Ground-state bootstrap of a soft mode with two components

On the whole of ℝ², with ħ = 1, H = ½(p_x² + p_y²) + V and
  V = 0.5(x² + y²) + (x² + y²)² + 0.25x²y² + x².
Bound the ground energy E₀ on both sides.

Bounds, including derived ones, are rounded outwards (lower ones down, upper ones up). Widths and growth factors come from the printed numbers, and keep two significant digits.

Expanded, V = x⁴ + 2.25x²y² + y⁴ + 1.5x² + 0.5y². The ground state is invariant under y → −y and x → −x. The partial derivatives of V are
  V_x = 4x³ + 4.5xy² + 3x
  V_y = 4.5x²y + 4y³ + y
Stationarity, ⟨[H, O]⟩ = 0, gives
  O = xp_x: ⟨p_x²⟩ = 4⟨x⁴⟩ + 4.5⟨x²y²⟩ + 3⟨x²⟩
  O = yp_y: ⟨p_y²⟩ = 4.5⟨x²y²⟩ + 4⟨y⁴⟩ + ⟨y²⟩
So E₀ = ⟨ε⟩, with ε = 3x⁴ + 6.75x²y² + 3y⁴ + 3x² + y².

Every state has ⟨O†O⟩ ≥ 0, and the ground state also has ⟨O†[H, O]⟩ ≥ 0, as O cannot lower its energy. For O = ∂_x + W, with a polynomial W, these are ⟨P⟩ ≥ 0 and ⟨N⟩ ≥ 0, where
  P = xV_x + W² − W_x, N = ½V_xx − 2WV_x + 0.5|∇W|², and likewise in the other variables.

From below:
  O = ∂_x + 2.2x: P₁ = 4x⁴ + 4.5x²y² + 7.84x² − 2.2
  O = ∂_y + 1.7y: P₂ = 4.5x²y² + 4y⁴ + 3.89y² − 1.7
  ε − 0.5P₁ − 0.5P₂ = x⁴ + 2.25x²y² + y⁴ − 0.92x² − 0.945y² + 1.95
This equals 1.72 + 0.3x²y² + vᵀGv, where the positive pivots of G's Gaussian elimination show that it is a sum of squares:
  v = (y², x², 1), G = [1, 0.975, −0.4725; 0.975, 1, −0.46; −0.4725, −0.46, 0.23], pivots ≈ 1.0, 0.049, 0.0067
Hence E₀ ≥ 1.72.

From above:
  O = ∂_x + 2.8x: N₃ = −22.4x⁴ − 25.2x²y² − 10.8x² + 2.25y² + 5.42
  O = ∂_y + 2.6y: N₄ = −23.4x²y² − 20.8y⁴ + 2.25x² + 0.8y² + 3.88
  −ε − 0.19N₃ − 0.21N₄ = 1.256x⁴ + 2.952x²y² + 1.368y⁴ − 1.4205x² − 1.5955y² − 1.8446
This equals −2.32 + 0.5x²y² + vᵀGv:
  v = (y², x², 1), G = [1.368, 1.226, −0.79775; 1.226, 1.256, −0.71025; −0.79775, −0.71025, 0.4754], pivots ≈ 1.4, 0.16, 0.010
Hence E₀ ≤ 2.32.

From below:
  O = ∂_x + 2.03x + 0.527x³ + 0.634xy²: P₅ = 0.277729x⁶ + 0.668236x⁴y² + 0.401956x²y⁴ + 6.13962x⁴ + 7.07404x²y² + 5.5399x² − 0.634y² − 2.03
  O = ∂_x + 2.03x + 0.533x³ + 0.618xy²: N₆ = −4.264x⁶ − 9.741x⁴y² − 5.562x²y⁴ − 18.1595995x⁴ − 20.22597x²y² + 0.190962y⁴ − 2.93403x² + 3.50454y² + 3.56045
  O = ∂_y + 1.55y + 0.615x²y + 0.594y³: P₇ = 0.378225x⁴y² + 0.73062x²y⁴ + 0.352836y⁶ + 6.4065x²y² + 5.8414y⁴ − 0.615x² + 1.6205y² − 1.55
  O = ∂_y + 1.56y + 0.62x²y + 0.592y³: N₈ = −5.58x⁴y² − 10.288x²y⁴ − 4.736y⁶ + 0.1922x⁴ − 13.41008x²y² − 12.086912y⁴ + 3.2172x² + 5.65056y² + 1.7168
  ε − 0.603P₅ − 0.0394N₆ − 0.608P₇ − 0.0458N₈ = 0.000531013x⁶ + 0.006452292x⁴y² + 0.003736772x²y⁴ + 0.002384512y⁶ + 0.0044946003x⁴ + 0.000286762x²y² − 0.0055145332y⁴ + 0.001613322x² + 0.000163476y² + 1.94757883
This equals 1.943 + Σ vᵀGv:
  v = (y², x², 1), G = [0.0018454668, 0.002953381, −0.002778262; 0.002953381, 0.0073146003, −0.004493339; −0.002778262, −0.004493339, 0.00457883], pivots ≈ 0.0018, 0.0026, 4.0×10⁻⁴
  v = (x³, x), G = [0.000531013, −0.00141; −0.00141, 0.0106], pivots ≈ 5.3×10⁻⁴, 0.0069
  v = (y³, x²y, y), G = [0.002384512, 0.001868386, −0.00368; 0.001868386, 0.006452292, −0.00281; −0.00368, −0.00281, 0.00572], pivots ≈ 0.0024, 0.0050, 4.0×10⁻⁵
Hence E₀ ≥ 1.943.

Give weight 1 to x and y and weight 2 to each momentum. Both conditions, for all O up to a total weight, and stationarity, for products of two such O, form a semidefinite program in the moments. Its least and greatest ⟨H⟩ bound E₀, and its duals are checked exactly. The width between the bounds is relative to the zero-point energy, E₀ − min V ≈ 1.95.

constraints | free moments | lower | upper | width | seconds
⟨V⟩ with position moments only | 5 | 0 | none | — | 0.02
weight 2, without ⟨O†[H, O]⟩ ≥ 0 | 5 | 1.73 | none | — | 0.03
weight 2 (8 operators) | 5 | 1.73 | 2.29 | 0.29 | 0.05
weight 3 (16 operators) | 10 | 1.9518 | 1.973 | 0.011 | 0.07
weight 4 (30 operators) | 16 | 1.9530145 | 1.95315 | 6.9×10⁻⁵ | 0.1
weight 5 (50 operators) | 25 | 1.95301739 | 1.95301749 | 5.1×10⁻⁸ | 0.3

Trial states give E₀ ≤ 1.9565 (Hartree product) and E₀ ≤ 1.95301740 (44 oscillator states a variable). The bootstrap's upper bound passes the first at weight 4.

With constraints left out at weight 4, each bound's distance from the opposite end of the best interval, [1.95301739, 1.95301740], grows by the factor in brackets:

restriction | lower | upper
momenta appear in no product | 1.9483 (×1600) | 2.26 (×2300)
no O above weight 2 mixes variables | 1.9485 (×1600) | 1.967 (×110)
⟨O†O⟩ only without momenta | 1.919 (×12000) | 1.969 (×120)
no O of weight 4 acts on x | 1.95262 (×140) | 1.965 (×90)
no O of weight 4 acts on y | 1.95222 (×270) | 1.969 (×120)

The same constraints bound other means. The further columns are uncertified.

mean of | certified at weight 4 | a loose optimum at weight 2, without ⟨O†[H, O]⟩ ≥ 0 | Hartree product state
x² | [0.19988, 0.19997] | 0.2228 | 0.20
y² | [0.23700, 0.23712] | 0.29 | 0.24
x²y² | [0.04446, 0.04454] | 0 within 10⁻⁴ | 0.047
x⁴ | [0.11452, 0.11462] | 0.1135 | 0.11
p_x² | [1.25823, 1.25840] | 1.12 | 1.26

The loose optimum has ⟨x⁴⟩/⟨x²⟩² = 2.29, while the true ratio is in [2.863, 2.869]. O = y − 0.06x²y − 0.07y³ has zero mean, ⟨O[H, O]⟩ ≤ 0.4428 and ⟨O²⟩ ≥ 0.2107, so E₁ − E₀ ≤ 2.102 (diagonalization gives 2.100). The variance of x is at least 0.199, so the dipole sum rule makes its polarizability at least 4 × 0.199² ≥ 0.158.